A sum of squares for an Anderson impurity model on a graph of six sites and nine bonds

The operator cᵢσ removes an electron of spin σ, with nᵢσ = c†ᵢσcᵢσ and nᵢ = nᵢ↑ + nᵢ↓. Summing over both spins, over all sites and over the bonds 1–2, 1–3, 2–4, 2–5, 2–6, 3–4, 3–5, 3–6, 5–6, H = −Σ t(c†ᵢσcⱼσ + h.c.) + Σ U nᵢ↑nᵢ↓ + Σ ε nᵢ. There are N particles. Enclose the lowest eigenvalue E₀ for
  t = 2 on 5–6 and 1 elsewhere; U = 4 on site 2 and 0 elsewhere; ε = −2 on site 2 and 0 elsewhere; N = 7

Bounds are rounded outwards (lower ones down, upper ones up). Percentages come from the rounded numbers as printed.

The aim is to write the energy as a constant plus squares A†A, whose means cannot be negative. H is unchanged by complex conjugation, ↑ ↔ ↓ and the site permutations (1 4) and (5 6). Average the ground state over the group that these generate, and write ≃ between operators that then have equal means. Then H ≃ −4n₂↑ − 8c†₁↑c₂↑ − 8c†₁↑c₃↑ − 8c†₂↑c₅↑ − 8c†₃↑c₅↑ − 8c†₅↑c₆↑ + 4n₂↑n₂↓. Take
  A₁ = 5c₁↑ − 6c₂↑ − 6c₃↑ + 5c₄↑ + 6c₅↑
    A₁†A₁ = 25n₁↑ + 36n₂↑ + 36n₃↑ + 25n₄↑ + 36n₅↑ − (30c†₁↑c₂↑ + 30c†₁↑c₃↑ − 25c†₁↑c₄↑ − 30c†₁↑c₅↑ − 36c†₂↑c₃↑ + 30c†₂↑c₄↑ + 36c†₂↑c₅↑ + 30c†₃↑c₄↑ + 36c†₃↑c₅↑ − 30c†₄↑c₅↑ + h.c.) ≃ 50n₁↑ + 36n₂↑ + 36n₃↑ + 36n₅↑ − 120c†₁↑c₂↑ − 120c†₁↑c₃↑ + 50c†₁↑c₄↑ + 120c†₁↑c₅↑ + 72c†₂↑c₃↑ − 72c†₂↑c₅↑ − 72c†₃↑c₅↑
  A₂ = 5c†₁↑ + 3c†₂↑ + 4c†₃↑ + 5c†₄↑
    A₂†A₂ = 75 − 25n₁↑ − 9n₂↑ − 16n₃↑ − 25n₄↑ − (15c†₁↑c₂↑ + 20c†₁↑c₃↑ + 25c†₁↑c₄↑ + 12c†₂↑c₃↑ + 15c†₂↑c₄↑ + 20c†₃↑c₄↑ + h.c.) ≃ 75 − 50n₁↑ − 9n₂↑ − 16n₃↑ − 60c†₁↑c₂↑ − 80c†₁↑c₃↑ − 50c†₁↑c₄↑ − 24c†₂↑c₃↑
  A₃ = c†₁↑ + 5c†₂↑ − 5n₂↓c†₂↑
    A₃†A₃ = 26 − n₁↑ − 25n₂↑ − 25n₂↓ + 25n₂↑n₂↓ − (5c†₁↑c₂↑ − 5n₂↓c†₁↑c₂↑ + h.c.) ≃ 26 − n₁↑ − 50n₂↑ − 10c†₁↑c₂↑ + 25n₂↑n₂↓ + 10n₂↑c†₁↓c₂↓
  A₄ = 5c†₁↑ + 7c†₂↑ + 7c†₃↑ + 12c†₅↑ + 12c†₆↑
    A₄†A₄ = 411 − 25n₁↑ − 49n₂↑ − 49n₃↑ − 144n₅↑ − 144n₆↑ − (35c†₁↑c₂↑ + 35c†₁↑c₃↑ + 60c†₁↑c₅↑ + 60c†₁↑c₆↑ + 49c†₂↑c₃↑ + 84c†₂↑c₅↑ + 84c†₂↑c₆↑ + 84c†₃↑c₅↑ + 84c†₃↑c₆↑ + 144c†₅↑c₆↑ + h.c.) ≃ 411 − 25n₁↑ − 49n₂↑ − 49n₃↑ − 288n₅↑ − 70c†₁↑c₂↑ − 70c†₁↑c₃↑ − 240c†₁↑c₅↑ − 98c†₂↑c₃↑ − 336c†₂↑c₅↑ − 336c†₃↑c₅↑ − 288c†₅↑c₆↑
  A₅ = n₆↑ − c†₆↑c₅↑ (a G condition, as squares of one-body operators are called)
    A₅†A₅ = n₅↑ + n₆↑ − n₅↑n₆↑ − (c†₅↑c₆↑ + h.c.) ≃ 2n₅↑ − 2c†₅↑c₆↑ − n₅↑n₆↑
  A₆ = c†₂↓c₁↓ − 4n₂↑n₂↓
    A₆†A₆ = n₁↓ − n₁↓n₂↓ + 16n₂↑n₂↓ − (4n₂↑c†₁↓c₂↓ + h.c.) ≃ n₁↑ − n₁↑n₂↑ + 16n₂↑n₂↓ − 8n₂↑c†₁↓c₂↓
  (Σn − 7) ≃ −7 + 4n₁↑ + 2n₂↑ + 2n₃↑ + 4n₅↑, whose mean is 0
Let W = 2A₁†A₁ + 2A₂†A₂ + 5A₃†A₃ + A₄†A₄ + 96A₅†A₅ + 6A₆†A₆ + 6(Σn − 7), and compare it with the energy term by term:
operator | coefficient in W | in 60H
c†₁↑c₂↑ | 2·(−120) + 2·(−60) + 5·(−10) − 70 = −480 | −480
c†₁↑c₃↑ | 2·(−120) + 2·(−80) − 70 = −470 | −480
c†₂↑c₅↑ | 2·(−72) − 336 = −480 | −480
c†₃↑c₅↑ | 2·(−72) − 336 = −480 | −480
c†₅↑c₆↑ | −288 + 96·(−2) = −480 | −480
n₂↑n₂↓ | 5·25 + 6·16 = 221 | 240
n₂↑ | 2·36 + 2·(−9) + 5·(−50) − 49 + 6·2 = −233 | −240
n₁↑ | 2·50 + 2·(−50) + 5·(−1) − 25 + 6 + 6·4 = 0 | 0
c†₁↑c₄↑ | 2·50 + 2·(−50) = 0 | 0
c†₁↑c₅↑ | 2·120 − 240 = 0 | 0
c†₂↑c₃↑ | 2·72 + 2·(−24) − 98 = −2 | 0
n₃↑ | 2·36 + 2·(−16) − 49 + 6·2 = 3 | 0
n₅↑ | 2·36 − 288 + 96·2 + 6·4 = 0 | 0
n₂↑c†₁↓c₂↓ | 5·10 + 6·(−8) = 2 | 0
n₅↑n₆↑ | 96·(−1) = −96 | 0
n₁↑n₂↑ | 6·(−1) = −6 | 0
1 | 2·75 + 5·26 + 411 + 6·(−7) = 649 | 0
So 60H ≃ W − 649 − 7n₂↑ − 3n₃↑ − 10c†₁↑c₃↑ + 2c†₂↑c₃↑ + 6n₁↑n₂↑ + 19n₂↑n₂↓ + 96n₅↑n₆↑ − 2n₂↑c†₁↓c₂↓. As ⟨W⟩ ≥ 0 and products of n's have means in [0, 1] and the other terms in [−½, ½], E₀ ≥ (−649 − 7 − 3 − 5 − 1 − 1)/60 = −111/10 = −11.1.

For an upper bound, take the product (unnormalized; a ket lists its sites' occupations 0, ↑, ↓ or 2, and its own creation operators stand in the order of those sites, ↑ before ↓):
  2|220⟩ + 3|2↑↓⟩ − 3|2↓↑⟩ + 4|202⟩ − 2|↑2↓⟩ + 3|↑↓2⟩ + 2|↓2↑⟩ − 3|↓↑2⟩ + 2|022⟩ on sites 1, 3 and 4, with ⟨c†₁↑c₃↑⟩ = ⟨c†₁↓c₃↓⟩ = ⟨c†₃↑c₄↑⟩ = ⟨c†₃↓c₄↓⟩ = 6/17
  |2↑0⟩ + |20↑⟩ − 2|↑20⟩ − 2|↑↑↓⟩ + 2|↑↓↑⟩ − 2|↑02⟩ on sites 2, 5 and 6, with ⟨c†₂↑c₅↑⟩ = ⟨c†₂↑c₆↑⟩ = 0, ⟨c†₂↓c₅↓⟩ = ⟨c†₂↓c₆↓⟩ = 2/9, ⟨c†₅↑c₆↑⟩ = 1/2, ⟨c†₅↓c₆↓⟩ = 4/9, ⟨n₂↑n₂↓⟩ = ⟨n₂↓⟩ = 1/9, ⟨n₂↑⟩ = 1
The blocks are created one after another. Between two of them, hopping has mean 0, and densities are independent. This gives −8·(6/17) − 4·(2/9) − 4·(1/2) − 4·(4/9) = −382/51 from the hopping, 4·(1/9) = 4/9 from the interaction and −2 − 2·(1/9) = −20/9 from the site terms. So ⟨H⟩ = −1418/153 ≤ −9.2679.

Hence −11.1 ≤ E₀ ≤ −9.2679, a gap of 24% of the energy that the trial state gains by hopping (7.490). Numerically (uncertified) E₀ ≈ −10.4261, so the upper bound has 63% of the slack.